Casimir bounds for V₄ as a triangle with a dangling site

All 4 sites are V⁴⁺ (s = 1/2). H = Σ J Sᵢ·Sⱼ over 4 bonds (model values, cm⁻¹):
J = 120 on 1–2, 1–3, 2–3
J = 20 on 3–4
Bound E₀, the lowest of its 16 energies, by splitting H into solvable pieces.

Bounds are rounded outwards (lower ones down, upper ones up). Gaps come from the printed bounds.

If H is a sum of pieces, E₀ is at least the sum of their lowest eigenvalues. S(A) sums the spins on the sites A, so S(A)² = Σ s(s+1) + 2Σ Sᵢ·Sⱼ. Two such spins of sizes a and b, coupled to c (written a ⊗ b → c), have S(A)·S(B) = [c(c+1) − a(a+1) − b(b+1)]/2. Images are under (1 2).

Minimizing each bond, E₀ ≥ −3×120×(1/2)×(1/2 + 1) − 20×(1/2)×(1/2 + 1) = −285. That would need S₃·S(1,2,4) = −3×0.75 = −2.25, below its minimum −1.25.

A star is a site with some of its neighbours. A linear program shares the couplings among stars:
  20 S₃·S(1,2,4) ≥ −20×(1/2)×(3/2 + 1) = −25
  60 S₁·S(2,3) ≥ −60×(1/2)×(1 + 1) = −60; likewise S₂·S(1,3)
  40 S₃·S(1,2) ≥ −40×(1/2)×(1 + 1) = −40
Pairs in several pieces get their full J: 2×60 = 120 on 1–2; 60 + 40 + 20 = 120 on 1–3 (and pairs equivalent by symmetry). So E₀ ≥ −25 − 2×60 − 40 = −185. No weights do better: ⟨Sᵢ·Sⱼ⟩ = −0.5 on 1–2, 1–3, 2–3; −0.25 on 3–4 obeys all such inequalities at this energy. But it makes S(1,2,3)² = 2.25 + 2×(−3×0.5) = −0.75, below its minimum 0.75.

Adding triangles:
  60 S(1,2,3)² ≥ 60×(1/2)×(3/2) = 45
  20 S₃·S₄ ≥ −20×(1/2)×(1/2 + 1) = −15
Subtract the squares' s(s+1) terms, 180×0.75 = 135. So E₀ ≥ 45 − 15 − 135 = −105.

Any state's mean energy bounds E₀ from above. A collinear state with 3 down frustrates 1–2 and gives −2×30 − 5 + 30 = −35. In a coupled state Sᵢ acts as gᵢS(A) (projection theorem), with g = 1 at first. Joining A to B adds the energy K times the product S(A)·S(B), where K = Σ J gᵢgⱼ over the bonds between them:
  S₁ with S₂, 1/2 ⊗ 1/2 → 0: product (0 − 0.75 − 0.75)/2 = −0.75, K = 120, energy −90.
  S₃ with S₄, 1/2 ⊗ 1/2 → 0: product (0 − 0.75 − 0.75)/2 = −0.75, K = 20, energy −15.
So E₀ ≤ −90 − 15 = −105, with S = 0.

method | certified E₀ | relative gap to −105.00
4 bonds | ≥ −285.00 | 171%
+ 6 stars | ≥ −185.00 | 76%
+ 1 triangle | ≥ −105.00 | 0
SDP, ⟨O†O⟩ ≥ 0 for O linear in the spins (4 moments, <0.1 s) | ≥ −150.01 | 43%
SDP, O quadratic (6 moments, <0.1 s) | ≥ −105.0001 | <0.001%
collinear | ≤ −35.00 | 67%
coupled | ≤ −105.00 | 0

The bounds meet: E₀ = −105 cm⁻¹ exactly, and the coupled state minimizes every piece of the last split at once.